Proving the ground-state spin of a complete bipartite graph of 2 and 4 sites as a site energy varies

The six sites have one orbital each, and the eight bonds are 2–3, 1–3, 1–4, 1–5, 1–6, 2–4, 2–5 and 2–6. The Hamiltonian is H = −t Σ hᵢⱼ + U Σ nᵢ↑nᵢ↓, where hᵢⱼ = Σσ (c†ᵢσ cⱼσ + h.c.) hops along a bond. Here t = 1 and U = 8, so energies are in units of t.

Let H(λ) be this Hamiltonian with the energy of sites 3, 4 and 5 lowered by λ. E(S) is the finite model's lowest energy with four electrons and total spin S. Which spin is lowest at each point of 0 ≤ λ ≤ 1.5?

Lower bounds are rounded down, intervals where the spin is proved are rounded inwards, and those that contain a crossing outwards. Percentages come from the printed intervals.

Values on a grid prove nothing in between, but each E is a minimum of functions linear in λ, and so is concave. It therefore lies above the chord through any two lower bounds, between their points, and below the straight line ⟨H(λ)⟩ of any one trial state, whose slope is that state's occupation of the shifted sites, with a minus sign. The lower bounds below come from verified Cholesky factorizations (the numbers of multiplets are 105 for S = 0 and 105 for S = 1; 0.07 s in all), and the lines from the lowest state at each point, rounded upwards.

λ | E(0) ≥ | line above E(0) | E(1) ≥ | line above E(1) | other spins ≥
0 | −4.3527 | −4.3526 − 2.2737λ | −4.1829 | −4.1828 − 2.169λ | −2.8285
0.77 | −6.1801 | −4.282 − 2.4649λ | −6.1800 | −4.1463 − 2.641λ | −4.8826
0.8 | −6.2542 | −4.2769 − 2.4714λ | −6.2592 | −4.1434 − 2.6446λ | −4.9638
1.5 | −8.0334 | −4.1228 − 2.607λ | −8.1392 | −4.0508 − 2.7255λ | −6.8839

The lines above E(1) from λ = 0.8 and 1.5 meet at λ ≈ 1.14462, at a height of −7.1705. The nearest rival chord, under E(0), is at −7.1301 there and clears both ends too, so S = 1 on that whole interval. The points were chosen one at a time, each near the middle of a long stretch that was still open. Using every interval's chords and the lines from its two ends, they decide this much:

point added | proved | share of the range left open
0 and 1.5 | S = 0 on (0, 0.46); S = 1 on (1.12, 1.5) | 44%
0.8 | S = 0 on (0, 0.758); S = 1 on (0.782, 1.5) | 1.6%
0.77 | S = 0 on (0, 0.7697); S = 1 on (0.7714, 1.5) | 0.11%

The singlet and the triplet cross somewhere in 0.7697 ≤ λ ≤ 0.7714. At λ = 0.77 their lines' slopes are −2.4649 and −2.641, so raising λ favours the triplet.